A one-dimensional cluster A₂B with contact forces

The real line holds two bosons A of mass 1 and one particle B of mass 1. H = Σpᵢ²/2mᵢ + Σgᵢⱼδ(xᵢ − xⱼ) over three pairs (ħ = 1), where g(AA) = −1 and g(AB) = −4. Is A₂B stable, and where is the bottom E of its spectrum?

Decimal bounds, including those on the margin of stability, are rounded outwards (lower ones down, upper ones up). Percentages come from the printed bounds.

A pair of reduced mass μ has the cusp exp(−κ|x|), with κ = −μg: κ(AA) = 1 × 1/2 = 1/2 and κ(AB) = 4 × 1/2 = 2. So A₂ is bound at −½ × 1/2 × 1 = −1/4 and AB is bound at −½ × 2 × 4 = −4.

Hall–Post: the internal kinetic energy is the sum of the pairs' relative ones with weights (mᵢ + mⱼ)/3, and each weight divides that pair's energy. That gives E ≥ −(1/4)/(2/3) − 2 × 4/(2/3) = −99/8 = −12.3750.

Barta: E is at least the least Hψ/ψ of any positive ψ. The product ψ of the three cusps cancels every δ, and decays in each gap at the rate a = Σκ of the pairs spanning it. With vᵢ = −∂ᵢ ln ψ/mᵢ, the two orderings up to reflection have
ordering | a | v | Hψ/ψ = −Σ½mv² | probability
AAB | 5/2, 4 | −5/2, −3/2, 4 | −25/8 − 9/8 − 8 = −49/4 | 5/9
ABA | 5/2, 5/2 | −5/2, 0, 5/2 | −25/8 − 25/8 = −25/4 | 4/9
The least value, in AAB, proves E ≥ −49/4 = −12.2500. The probabilities go as 1/Πa, halved for ABA with no separate mirror image, and averaging gives E ≤ −115/12 ≤ −9.5833.

The v need not be a gradient. Squaring ∂ᵢ + mᵢvᵢ proves E ≥ −max Σ½mv² whenever the separation speeds of two neighbours, before and after their exchange, add up to at least −2g: 2 for AA and 8 for AB. The optimum rounds to this, with v reversed and negated in mirror images.
ordering | v | Σ½mv²
AAB | −2.29, −1.29, 3.57 | 9.82655
ABA | −3.14, 0, 3.14 | 9.8596
In AAB, for instance, AA has 2 × 1 = 2 and AB has 4.86 + 3.14 = 8 with ABA. Hence E ≥ −9.8596.

For an upper bound, let the rate in a gap depend freely on the two groups that it separates: a = 2.7 for A–AB and 3.8 for B–A₂.
ordering | probability | v | Σ½mv² | contacts Σga
AAB | 0.5870 | −2.7, −1.1, 3.8 | 11.47 | −2.7 − 15.2 = −17.9
ABA | 0.4130 | −2.7, 0, 2.7 | 7.290 | −10.8 − 10.8 = −21.6
The unrounded entries give E ≤ −9.6847, and sums of 3, 8 and 24 such functions, with identical particles told apart and then symmetrized, give −9.7238, −9.7354 and −9.7369 (0.59 s).

Against E ≤ −9.7369, relative gaps are 27% for Hall–Post, 26% for Barta and 1.0% for the unrounded v, whose bound is −9.8386 (6 ms). Uncertified, the optimum's multipliers (and the trial state) give probability 0.637 (0.605) to AAB and 0.363 (0.395) to ABA, while ⟨δ⟩ is 1.46 (1.55) for AA and 2.28 (2.24) for AB.

Thresholds are −4 for A + AB and −1/4 for B + A₂. So A₂B is stable, by at least 5.7369 and at most 5.8386, against A + AB.